Four strictly correlated electrons in an exponential dot with a Gaussian core

In the continuous plane, four electrons have a density ρ that is the sum of a part ∝ exp(−r²), holding 2, and a part ∝ exp(−r), holding 2. Pairs at distance d repel with w = 1/d. V is the least mean repulsion of any plan, a joint distribution of the 4 positions with density ρ.

Bounds on V are rounded outwards (lower ones down, upper ones up), and percentages come from the printed numbers.

A first bound uses only ∫r²ρ = 2·1 + 2·6 = 14. As Σ_{i<j} d² = 4Σ|r_i|² − |Σr_i|², the mean d² of the 6 pairs is at most (2/3)·14 ≈ 9.33, and since w is falling and convex in d², V is at least 6 times w at that d²: V ≥ 1.96.

Upper bounds. The mean number N(r) within r is 1, 2, … at r = 0.664, 1.10, 1.80. Cut ρ into 1600 thin annuli of equal weight, deal them into 400 equally likely configurations, optimize each one's angles and rotate it at random. Placing electrons at N(r) = t, 1 + t, 2 + t, … for 0 < t < 1 gives V ≤ 3.02643, the zigzag t, 2 − t, 2 + t, 4 − t gives 2.95843, and annealing the deal gives 2.93910 (3 s).

Lower bounds. Suppose w ≥ g = u(r) + u(r′) + Σ_{l≤L} K_l(r, r′) cos lθ at all radii and mutual angles θ, where each kernel K_l is positive semidefinite. Summed over all pairs and self-pairs, its term is a sum of squared multipole moments, which average at least those of ρ (zero for l > 0). So V ≥ 3∫ρu + ½∬ρρK₀ − ½Σ∫ρK_l(r, r). A semidefinite program finds g in 18 radial splines, and interval arithmetic checks it everywhere, lowering it slightly where needed. Gaps to the best plan are relative to its repulsion:
L | unknowns | V ≥ | gap | time | g at r = r′ = 1.1
0 | 171 | 2.58463 | 12% | 5 s | 0.455
1 | 342 | 2.93726 | 0.063% | 6 s | 0.624 + 0.202 cos θ
2 | 513 | 2.93874 | 0.012% | 8 s | 0.641 + 0.224 cos θ + 0.013 cos 2θ
3 | 684 | 2.93875 | 0.012% | 7 s | 0.640 + 0.222 cos θ + 0.012 cos 2θ
Terms of g under 0.0005 in size are left out.

So 2.93875 ≤ V ≤ 2.93910. What follows is uncertified.

The bound's derivative approximates the Kantorovich potential v = δV/δρ; a trap −v would balance the repulsion. The last three columns are averages over the best plan, for an electron at r and for the count within r:
r | N(r) | ρ | v − v(3.9) | r² × outward force | distance to nearest neighbour | count's variance
0.27 | 0.20 | 0.83 | 1.87 | 0.04 | 1.3 | 0.16
0.49 | 0.60 | 0.70 | 1.72 | 0.19 | 1.2 | 0.24
0.66 | 0.99 | 0.58 | 1.57 | 0.39 | 1.2 | 0.17
0.83 | 1.40 | 0.46 | 1.42 | 0.62 | 1.2 | 0.24
1 | 1.79 | 0.35 | 1.27 | 0.87 | 1.3 | 0.28
1.2 | 2.20 | 0.25 | 1.10 | 1.15 | 1.4 | 0.38
1.4 | 2.53 | 0.17 | 0.951 | 1.42 | 1.5 | 0.28
1.8 | 3.00 | 0.078 | 0.694 | 1.85 | 1.8 | 0.09
2.5 | 3.42 | 0.027 | 0.368 | 2.34 | 2.3 | 0.24
3.9 | 3.80 | 0.0064 | 0 | 2.75 | 3.5 | 0.16

How closely the rounded series for g follow w at r = r′ = 1.1:
θ | w | L = 1 | L = 2 | L = 3
15° | 3.482 | 0.819 | 0.869 | 0.865
30° | 1.756 | 0.799 | 0.841 | 0.838
45° | 1.188 | 0.767 | 0.799 | 0.797
60° | 0.909 | 0.725 | 0.747 | 0.745
75° | 0.747 | 0.676 | 0.688 | 0.687
90° | 0.643 | 0.624 | 0.628 | 0.628
105° | 0.573 | 0.572 | 0.572 | 0.572
120° | 0.525 | 0.523 | 0.523 | 0.523
150° | 0.471 | 0.449 | 0.454 | 0.454
180° | 0.455 | 0.422 | 0.430 | 0.430

Each program's dual is a relaxed pair distribution. In any plan 4 + 2⟨Σ_{i<j} cos lθ⟩ is a mean square, but these distributions need to keep it nonnegative only for l ≤ L:
l | L = 1 | L = 2 | L = 3 | plan
1 | 0.5 | 0.5 | 0.5 | 0.5
2 | −1.5 | 0.5 | 0.6 | 0.7
3 | 9 | 6 | 7 | 7
4 | 5 | 5 | 4 | 4
5 | 0.6 | 0.1 | 1.6 | 1.5
6 | 7 | 8 | 5 | 5

Some of the plan's configurations, as radii and angles from the outermost, with their repulsion before rounding:
2.1 at 0°, 1.3 at 124°, 1.3 at 236°, 0.19 at 0°: repulsion 3.05
2.0 at 0°, 1.8 at 150°, 0.90 at 255°, 0.33 at 71°: repulsion 3.04
2.8 at 0°, 1.4 at 155°, 0.82 at 262°, 0.44 at 53°: repulsion 2.97
3.8 at 0°, 1.1 at 154°, 0.82 at 265°, 0.54 at 41°: repulsion 2.84
5.1 at 0°, 1.0 at 154°, 0.81 at 268°, 0.62 at 36°: repulsion 2.72